Relaxation rate of a kinetically constrained spin chain

In equilibrium the sites of an infinite chain independently hold 0 or 1, with probabilities 1/2 and 1/2. Site i is redrawn at rate 1 in the surroundings 0·00, 0·11, 1·00, 1·10, 1·11 (the dot is site i), and is frozen otherwise. Bound the generator's gap Δ.

All bounds are rounded outwards (lower ones down, upper ones up). The percentage width comes from the printed bounds, as does the percentage after “at least”, which is rounded down.

Minus the generator is H = Σhᵢ, where hᵢ = g(1 − average over site i), and the rate g depends on the context, which is written with a dot for that site. A site with 11 on its right is always mobile, so that string can spread to free any site, and only constants are invariant.

On 2 free sites (in parentheses) between fixed ones, the nonzero blocks of H are
0(00,01,10,11)00 (and 2 more with this spectrum): [[2,−1,−1,0], [−1,1,0,0], [−1,0,2,−1], [0,0,−1,1]]/2, characteristic polynomial x(x − 1)(2x² − 4x + 1), eigenvalues 0, (2 − √2)/2, 1, (2 + √2)/2
0(00,10)01 (and 2 more with this spectrum): [[1,−1], [−1,1]]/2, eigenvalues 0, 1
0(01,10,11)10 (and 1 more with this spectrum): [[1,0,−1], [0,1,−1], [−1,−1,2]]/2, eigenvalues 0, 1/2, 3/2
1(00,01,10,11)00: [[2,−1,−1,0], [−1,2,0,−1], [−1,0,2,−1], [0,−1,−1,2]]/2, eigenvalues 0, 1 (×2), 2

On 3 free sites, the slowest blocks of H are
0(000,001,010,011,100,101,110,111)00: [[3,−1,−1,0,−1,0,0,0], [−1,1,0,0,0,0,0,0], [−1,0,2,−1,0,0,0,0], [0,0,−1,2,0,0,0,−1], [−1,0,0,0,3,−1,−1,0], [0,0,0,0,−1,2,0,−1], [0,0,0,0,−1,0,2,−1], [0,0,0,−1,0,−1,−1,3]]/2, characteristic polynomial x(2x − 1)(x − 1)²(x − 2)(2x − 5)(2x² − 4x + 1), eigenvalues 0, (2 − √2)/2, 1/2, 1 (×2), (2 + √2)/2, …
0(000,010,100,110)01: [[2,−1,−1,0], [−1,1,0,0], [−1,0,2,−1], [0,0,−1,1]]/2, characteristic polynomial x(x − 1)(2x² − 4x + 1), eigenvalues 0, (2 − √2)/2, 1, (2 + √2)/2
0(001,010,011,101,110,111)10: [[1,0,−1,0,0,0], [0,1,−1,0,0,0], [−1,−1,3,0,0,−1], [0,0,0,1,0,−1], [0,0,0,0,1,−1], [0,0,−1,−1,−1,3]]/2, characteristic polynomial x(2x − 1)²(2x − 3)(2x² − 5x + 1), eigenvalues 0, (5 − √17)/4, 1/2 (×2), 3/2, (5 + √17)/4

Upper bounds. A test function Σₓe^(ikx)uₓ gives Δ ≤ f/S, its Dirichlet form over its variance, per site. Below, [w] is 1 where the string w occurs and 0 elsewhere. For u = [001] at k = π/3, f sums probability × rate × |change|² over one direction of each move that contributes: 0(1→0)11 1/16 × 1/2 × 1; 00(1→0)00 1/32 × 1/2 × 1. S is the Fourier sum of the covariances at all distances. The best few distinct bounds from each length of string, with k the best multiple of π/2 or π/3 for each u:
u | mean | covariance at distance 0, 1, … | k | S | f | Δ ≤
[0] | 1/2 | 1/4 | 0 | 1/4 | 5/32 | 5/8
[00] | 1/4 | 3/16, 1/16 | 0 | 5/16 | 3/16 | 3/5
[01] | 1/4 | 3/16, −1/16 | π | 5/16 | 7/32 | 7/10
[001] | 1/8 | 7/64, −1/64, −1/64 | π/3 | 7/64 | 3/64 | 3/7
[101] | 1/8 | 7/64, −1/64, 1/64 | π | 11/64 | 3/32 | 6/11
[0010] | 1/16 | 15/256, −1/256, −1/256, 1/256 | 2π/3 | 19/256 | 5/128 | 10/19
[00101] | 1/32 | 31/1024, −1/1024, −1/1024, −1/1024, … | π/3 | 17/512 | 3/128 | 12/17
[001001] | 1/64 | 63/4096, −1/4096, −1/4096, 7/4096, … | 2π/3 | 81/4096 | 9/512 | 8/9
Optimizing u on 2, 3, 7, 9 sites (2, 4, 64, 256 parameters, 0.3 s) gives Δ ≤ 0.559, 0.322, 0.2551, 0.2548 at k = 0.

Lower bounds. Let εₘ be the least nonzero level of m consecutive terms with the worst fixed boundary. Terms more than 2 apart commute, so their products are ≥ 0, and ‖h‖ ≤ 1. Squaring the block and adding its translates, as Knabe did, then gives Δ ≥ (mεₘ − 2²)/(m − 2), which no length below makes positive. More flexibly, a semidefinite program makes Σᵢⱼhᵢhⱼ/(m − |i − j|) − γΣhᵢ/m + Y⊗1 − 1⊗Y ≥ 0 on the block, where Y acts on the excited states of m − 1 terms, within each class of strings that they connect. Over all translates Y cancels and only distant products are missing, so H² ≥ γH and Δ ≥ γ.
m | largest matrix | εₘ ≥ | that boundary | unknowns in Y | γ | seconds
3 | 8 | 0.2192 | 0…10 | 33 | fails (≈ −0.17) | 0.03
4 | 16 | 0.2174 | 0…10 | 162 | 0.141 | 0.07
5 | 32 | 0.2174 | 0…01 | 712 | 0.235 | 0.3
6 | 64 | 0.2197 | 0…01 | 2976 | 0.2532 | 5
7 | 128 | 0.2207 | 0…01 | – | not run | 0.05
8 | 256 | 0.2208 | 0…01 | – | not run | 0.2

What mattered at m = 5. Each version of that inequality is limited by a worst block state (uncertified), whose products at distance 0, 1, … add up to about the best γ, in units of its energy. With Y = 0 it has 22, 30, 16, 32, ≈0% of its energy on successive terms, whereas Y forces equal shares.
version | % of its energy in the leading contexts | products by distance | γ
Y = 0 | 0·11: 54, 1·10: 32, 0·00: 11, 1·11: 3 | 1.000, −0.218, −1.031, 0.054, ≈0 | none
no products beyond distance 2 | 0·11: 40, 1·11: 21, 0·00: 18, 1·00: 11, the rest: 10 | 1.0000, −0.2543, −0.6723 | 0.0734
full | 0·11: 43, 0·00: 22, 1·00: 15, 1·11: 12, the rest: 8 | 1.000, −0.223, −0.600, 0.047, 0.012 | 0.235

So 0.2532 ≤ Δ ≤ 0.2548, a width of 0.63% of the upper bound. The level ε₈ ≤ 0.2209, with ≈0, <1, 2, 18, 35, 20, 25, ≈0% of its energy on successive terms, lies at least 12% below Δ: the ends put it inside the bulk gap.